An electron in a layer with an electric field and a Neumann wall: local-energy bounds

In effective atomic units, H = −½ d²/dz² − ½z acts in the 1D continuum region 0 < z < 2, with ψ = 0 at z = 0 and ∂ψ/∂z = 0 at z = 2. The electric force is 0.5, towards the right wall. Bound E, the lowest level, from both sides.

Bounds, including intermediate ones, are rounded outwards (lower ones down, upper ones up). Gaps and shortfalls come from the printed numbers.

Since −½z ≥ −1, and the lowest level without it is at least 0.3084, E ≥ −0.6916.

Put z = 2x and write ψ = f(x). On 0 < x < 1,
  Hf = [−f″ − 8x f]/8.
The boundary conditions are f(0) = 0 and f′(1) = 0. If f > 0 inside, E lies between the extremes of the local energy e = Hf/f (Barta). For e to stay finite, f needs f″(0) = 0.

For f = a₀ + a₁x + a₂x² + a₃x³ that means a₀ = 0, a₂ = 0 and a₁ + 2a₂ + 3a₃ = 0, so f = 3x − x³ = x(3 − x²). Then e = (3 − 12x + 4x³)/(12 − 4x²), which is least at x = 1 and greatest at x = 0, so −0.625 ≤ E ≤ 0.25.

Degree 4 allows:
  f = x(8 + 4x² − 5x³) = 8x + 4x³ − 5x⁴,
  f′ = 8 + 12x² − 20x³,
  f″ = 24x − 60x²,
  8·Hf = −24x − 4x² − 32x⁴ + 40x⁵,
  e = (−6 − x − 8x³ + 10x⁴)/(16 + 8x² − 10x³).
Expand both polynomials in x^j(1 − x)^(4 − j):
j | numerator | denominator | ratio
0 | −6 | 16 | −0.375
1 | −25 | 64 | −0.391
2 | −39 | 104 | −0.375
3 | −35 | 70 | −0.500
4 | −5 | 14 | −0.357
The denominators are positive, so f has no other zero and e is a weighted mean of the ratios. Rows 3 and 4 prove −0.500 ≤ E ≤ −0.357. Subdivision sharpens that to −0.428 ≤ E ≤ −0.357, with e least near x = 0.73.

Degree 7 does better:
  f = x(57 + 31x² − 38x³ + 5x⁴ − 12x⁵ + 7x⁶) = 57x + 31x³ − 38x⁴ + 5x⁵ − 12x⁶ + 7x⁷,
  f′ = 57 + 93x² − 152x³ + 25x⁴ − 72x⁵ + 49x⁶,
  f″ = 186x − 456x² + 100x³ − 360x⁴ + 294x⁵,
  8·Hf = −186x − 100x³ + 112x⁴ + 10x⁵ − 40x⁶ + 96x⁷ − 56x⁸,
  e = (−93 − 50x² + 56x³ + 5x⁴ − 20x⁵ + 48x⁶ − 28x⁷)/(228 + 124x² − 152x³ + 20x⁴ − 48x⁵ + 28x⁶).
Expand both polynomials in x^j(1 − x)^(7 − j):
j | numerator | denominator | ratio
0 | −93 | 228 | −0.40789
1 | −651 | 1596 | −0.40789
2 | −2003 | 4912 | −0.40778
3 | −3449 | 8448 | −0.40826
4 | −3526 | 8632 | −0.40848
5 | −2122 | 5128 | −0.41381
6 | −654 | 1600 | −0.40875
7 | −82 | 200 | −0.41000
Rows 5 and 2, rounded outwards, prove −0.41381 ≤ E ≤ −0.40777. Subdivision sharpens that to −0.41046 ≤ E ≤ −0.40789, with e least near x = 0.76.

The next level is Δ ≈ 2.67 higher. Polynomials fitted to flatten e about a numerical solution's energy, checked exactly, give:
degree | lower | upper | gap/Δ | seconds
5 | −0.423 | −0.383 | 0.015 | 0.008
7 | −0.41016 | −0.40960 | 2.1e-4 | 0.009
9 | −0.409888 | −0.409856 | 1.2e-5 | 0.02
11 | −0.40987193 | −0.40987154 | 1.5e-7 | 0.02

At E ≈ −0.40987 the eigenfunction's series begins x + 0.546x³ − 0.667x⁴ + 0.0896x⁵, and f/57 begins x + 0.544x³ − 0.667x⁴ + 0.0877x⁵. The printed f of degree 7 has ⟨z⟩ ≈ 1.466, against 1.466 for the eigenfunction (both uncertified). Its bounds are 9.6e-4 Δ apart, while its mean energy is only 4.0e-8 Δ above E (from unrounded values). The comparison bound falls short of the best upper bound by 0.11 Δ (potential's minimum).

The lowest level of H + gz is concave in g, with slope ⟨z⟩. Local-energy bounds put it above −0.395220 at g = 0.01, above −0.424535 at g = −0.01 and below −0.409871 at g = 0. The two chords give 1.4651 ≤ ⟨z⟩ ≤ 1.4664.